The order of the low levels of BeH₂⁴⁺ (line with spacings R and 5R/4, R = 1.25 bohr)

Two electrons move in the continuum around fixed nuclei: H(1), H(2) and Be lie on a line in that order, with spacings R and 5R/4, where R = 1.25. In atomic units Ĥ = h₁ + h₂ + 1/r₁₂, with h = −∇²/2 − 1/r_H(1) − 1/r_H(2) − 4/r_Be. Energies omit the nuclear repulsion, 1/1.25 + 4/1.5625 + 4/2.8125 ≈ 4.782. The point group is C∞v, of whose rotations about the z axis only multiples of 45° are used to sort the states. Levels are numbered 1¹Σ⁺, 2¹Σ⁺, … in each sector. How much of their order can be proved?

Bounds are rounded outwards (lower ones down, upper ones up). Gaps come from the printed numbers.

The states of h below −1.16 are counted by the eigenvalues above 1 of its Birman–Schwinger kernel. Expanding that in 1518 Sturmians, with a bound on the rest, shows that eigenvalue number 19 is at most 0.967, so there are only 18: 8×σ + 4×π + δ. Gaussian orbitals |i⟩ approximate those, and 7×σ + 3×π + δ more allow for correlation. Bounds on their residuals prove h ≥ Σ eᵢ|i⟩⟨i| − 1.16(1 − P), where P projects on all 33. These are the main ones used below, with their radius about the centre of charge, their mean inverse distance from each kind of centre (which shows where they sit) and their e:

orbital | √⟨r²⟩ | ⟨1/r_H(1)⟩ | ⟨1/r_H(2)⟩ | ⟨1/r_Be⟩ | e
1σ | 0.840 | 0.36 | 0.64 | 4.00 | −9.002
2σ | 1.16 | 0.65 | 1.37 | 0.87 | −3.651
1π | 1.42 | 0.37 | 0.61 | 1.02 | −2.928
3σ | 1.87 | 0.29 | 0.44 | 1.04 | −2.710
4σ | 1.9 | 1.08 | 0.83 | 0.67 | −2.495
2π | 2.1 | 0.51 | 0.63 | 0.55 | −1.868
5σ | 2.5 | 0.47 | 0.72 | 0.50 | −1.776

Without repulsion a configuration has its bare energy, the sum of its e. A state with an electron outside P is only known to lie above −9.002 − 1.16 = −10.162, a ceiling on every bound from these orbitals. Bazley's projection restores part of the repulsion: by Cauchy–Schwarz, 1/r₁₂ is at least the operator that is (Q r₁₂ Q)⁻¹ on a set Q of configurations and 0 elsewhere, so that replacement lowers every level. Here Q holds all 1089 products, and the true Ĥ in the same space gives upper bounds (12 s). Each gap is relative to the level's distance below the one-electron ion at −8.998.

level | leading configuration (uncertified) | its bare energy | lower | upper | gap
1¹Σ⁺ | (1σ)² 98% | −9.002 − 9.002 = −18.004 | −15.816 | −15.646 | 2.6%
1³Σ⁺ | 1σ 2σ 96% | −9.002 − 3.651 = −12.653 | −11.951 | −11.940 | 0.37%
2¹Σ⁺ | 1σ 2σ 92% | −9.002 − 3.651 = −12.653 | −11.898 | −11.877 | 0.73%
1³Π | 1σ 1π 94% | −9.002 − 2.928 = −11.930 | −11.088 | −11.073 | 0.72%
1¹Π | 1σ 1π 90% | −9.002 − 2.928 = −11.930 | −11.027 | −11.000 | 1.3%
2³Σ⁺ | 1σ 4σ 59% | −9.002 − 2.495 = −11.497 | −10.962 | −10.952 | 0.51%
3³Σ⁺ | 1σ 3σ 59% | −9.002 − 2.710 = −11.712 | −10.912 | −10.900 | 0.63%
3¹Σ⁺ | 1σ 4σ 86% | −9.002 − 2.495 = −11.497 | −10.890 | −10.864 | 1.4%
4¹Σ⁺ | 1σ 3σ 90% | −9.002 − 2.710 = −11.712 | −10.843 | −10.816 | 1.5%
2³Π | 1σ 2π 93% | −9.002 − 1.868 = −10.870 | −10.380 | −10.351 | 2.1%
2¹Π | 1σ 2π 89% | −9.002 − 1.868 = −10.870 | −10.364 | −10.328 | 2.7%
4³Σ⁺ | 1σ 5σ 92% | −9.002 − 1.776 = −10.778 | −10.320 | −10.295 | 1.9%
5¹Σ⁺ | 1σ 5σ 91% | −9.002 − 1.776 = −10.778 | −10.313 | −10.285 | 2.2%

The same calculation puts every other level at −10.162 or above, so exactly 5·1 + 2·2 + 4·3 + 2·6 = 33 states lie lower, counting each level's spin and spatial degeneracy. The proved order is 1¹Σ⁺ < 1³Σ⁺ < 2¹Σ⁺ < 1³Π < 1¹Π < 2³Σ⁺ < 3³Σ⁺ < 3¹Σ⁺ < 4¹Σ⁺ < {2³Π, 2¹Π} < {4³Σ⁺, 5¹Σ⁺}, with overlapping enclosures in braces. Repulsion puts 3¹Σ⁺ below 4¹Σ⁺, although 1σ 4σ starts 0.215 above 1σ 3σ.

Separate Temple–Lehmann bounds with correlated Gaussians narrow 1¹Σ⁺ to [−15.6555773, −15.6555664], 1³Σ⁺ to [−11.940924, −11.940763], 2¹Σ⁺ to [−11.8802, −11.8783], 1³Π to [−11.075975, −11.075470], 3¹Σ⁺ to [−10.8736, −10.8674] and 4¹Σ⁺ to [−10.8236, −10.8191].

Where one configuration makes up at least half of both a triplet and a singlet of the same symmetry, the best of these enclosures test Hund's rule. The means are those of the pure configuration in each spin:

configuration | levels | ⟨r₁₂⟩ | ⟨1/r₁₂⟩ | singlet − triplet | lower level
1σ 2σ | 1³Σ⁺, 2¹Σ⁺ | 1.56, 1.52 | 0.760, 0.870 | [0.060563, 0.062624] | triplet
1σ 1π | 1³Π, 1¹Π | 1.31, 1.24 | 0.921, 1.06 | [0.048470, 0.075975] | triplet
1σ 4σ | 2³Σ⁺, 3¹Σ⁺ | 2.26, 2.23 | 0.582, 0.665 | [0.0784, 0.0946] | triplet
1σ 3σ | 3³Σ⁺, 4¹Σ⁺ | 1.43, 1.38 | 0.841, 1.01 | [0.0764, 0.0929] | triplet
1σ 2π | 2³Π, 2¹Π | 2.30, 2.29 | 0.529, 0.553 | [−0.013, 0.052] | undecided
1σ 5σ | 4³Σ⁺, 5¹Σ⁺ | 2.48, 2.48 | 0.493, 0.503 | [−0.018, 0.035] | undecided